Lower bounds from spin-reflection positivity for tetravinylethylene in the Pariser–Parr–Pople model

The molecule is C₁₀H₁₂, with the SMILES C=CC(C=C)=C(C=C)C=C. Its 10 carbons, numbered in that order, have one π orbital each, and the nine bonds are 1–2–3–4–5, 6–7–8, 9–10, 3–6 and 6–9. The Hamiltonian is H = −Σ tᵢⱼhᵢⱼ + U Σ nᵢ↑nᵢ↓ + Σ Vᵢⱼ(nᵢ − 1)(nⱼ − 1), where hᵢⱼ = Σσ (c†ᵢσ cⱼσ + h.c.) hops along a bond. The hopping tᵢⱼ is 2.2 eV on 2–3, 3–4, 6–7 and 6–9, and 2.6 eV on the other bonds, with U = 11.26 eV. The geometry is idealized as flat, with bonds of 1.4 Å and 120° angles; 1–2–3–6, 6–3–4–5, 2–3–6–7, 3–6–7–8 and 3–6–9–10 are trans. The last sum has each pair of atoms once. At r Å apart, Vᵢⱼ is Ohno's form U/√(1 + (Ur/14.4)²) rounded to 0.01 eV, which at the shortest distances gives 7.59 eV at 1.40 Å, 5.25 eV at 2.425 Å and 4.68 eV at 2.80 Å.

E(M) is the lowest energy of this finite lattice model with 10 π electrons and Sᶻ = M, that is, with total spin at least M. We certify these energies and the spin gap.

Bounds are rounded outwards (lower ones down, upper ones up), unless marked ≈. Differences and percentages come from the printed numbers, and errors marked < are rounded up.

Atoms 1, 3, 5, 7 and 9 form one sublattice, against five in the other, and we start from half the difference, M = 0. Exchange particles and holes for the down spins, with a sign on one sublattice. A state becomes a 252×252 matrix W, indexed by the occupations a of five up electrons and b of five down holes. H acts as L(W) = TW + WT + D∘W, where T is the spinless hopping, ∘ multiplies entries, and D(a, b) = ½Σᵢⱼ Vᵢⱼ(aᵢ − bᵢ)(aⱼ − bⱼ) with Vᵢᵢ = 11.26 eV. Moving one electron from atom 1 to 2 costs D = 11.26 − 7.59 = 3.67 eV. The matrix V has no eigenvalue below 1.75 eV, so the cross term −a·Vb is minus a Gram matrix.

Replacing a Hermitian W by |W| can't raise that term and changes no other, so some lowest state has W₀ ⪰ 0 (Lieb). If W ≻ 0 and L(W) ⪰ eW, then E(0) tr(W₀W) = tr(W₀L(W)) ≥ e tr(W₀W). This matrix form of Barta's bound needs only 252×252 factorizations for 63,504 amplitudes. The Hückel levels are ±5.135, ±3.510, ±2.600 (twice) and ±0.975 eV. W = 1 has L(W) = 2T, so the lowest five give e ≈ 2×(−14.820) = −29.640 eV. The best determinant found gives −19.57846 eV and a converged Lanczos vector −21.21238 eV. Errors below are measured from the latter, as shares of the correlation energy between the two, 1.63392 eV.

The matrix exp(−βT) is a projected spin-density-wave state, and multiplying its entries by exp(−gD), a Jastrow factor, keeps it positive (β and g are in 1/eV). With tr W² = 1 and δ = 10⁻⁷ added to the diagonal, the largest e and the Rayleigh quotient bracket E(0) (a dash is below −100):

β | g = 0 | g = 0.02 | g = 0.05 | g = 0.07 | g = 0.1
0.3 | [−26.9, −18.7] | [−23.0, −18.4] | [−22.8, −17.8] | [−23.0, −17.3] | [−23.5, −16.5]
0.5 | [–, −20.1] | [−64, −20.35] | [−24.2, −20.43] | [−21.88, −20.30] | [−22.5, −19.9]
0.7 | [–, −20.0] | [–, −20.49] | [−40, −20.90] | [−24.6, −20.98] | [−22.6, −20.84]
1.5 | [–, −19.4] | [–, −20.1] | [−65, −20.76] | [−44, −21.00] | [−35, −21.09]
3 | [–, −19.3] | [–, −20.0] | [–, −20.68] | [–, −20.93] | [–, −21.05]
10 | [–, −19.3] | [–, −19.9] | [–, −20.67] | [–, −20.93] | [–, −21.05]

The best lower bound here, at β = 0.5 and g = 0.07, errs by 41%, and the best upper bound, at β = 1.5 and g = 0.1, by 7.5%. The latter state's own lower bound is worse than that of W = 1. Lanczos vectors grown from W = 1 needn't be positive, so δ is tuned for their lower bounds.

steps | least eigenvalue of W | δ | E(0) ≥ | error | E(0) ≤ | error
4 | −0.05 | 0.1 | −24.34 | 191% | −16.987 | 259%
8 | −0.02 | 0.1 | −22.38 | 71% | −20.995 | 13%
12 | −9×10⁻⁴ | 0.03 | −22.47 | 77% | −21.2070 | 0.33%
16 | −2×10⁻⁴ | 0.003 | −21.37 | 9.6% | −21.21226 | 0.0073%
24 | −2×10⁻⁶ | 10⁻⁵ | −21.2156 | 0.20% | −21.21238 | <0.0007%

After 60 Lanczos steps, W's eigenvalues begin 0.919, 0.240, 0.173, 0.141 and 0.135, and two of the 252 are below 10⁻⁷. With δ = 10⁻⁷ it proves −21.21239 ≤ E(0) ≤ −21.21238 eV, in 0.5 s. Other sectors go the same way.

M | size of W | free electrons | E(M) ≥ | E(M) ≤ | E(M) − E(M − 1)
0 | 252 | −29.640 | −21.2124 | −21.2123 | –
1 | 210 | −27.690 | −19.5633 | −19.5632 | [1.6490, 1.6492]
2 | 120 | −22.490 | −15.7511 | −15.7510 | [3.8121, 3.8123]
3 | 45 | −17.290 | −11.7763 | −11.7761 | [3.9747, 3.9750]
4 | 10 | −10.270 | −7.0314 | −7.0313 | [4.7447, 4.7450]
5 | 1 | 0.000 | 0.0000 | 0.0000 | [7.0313, 7.0314]

So the ground state is a singlet, and the lowest state of higher spin is 1.6490 to 1.6492 eV above it, against 1.950 eV for free electrons.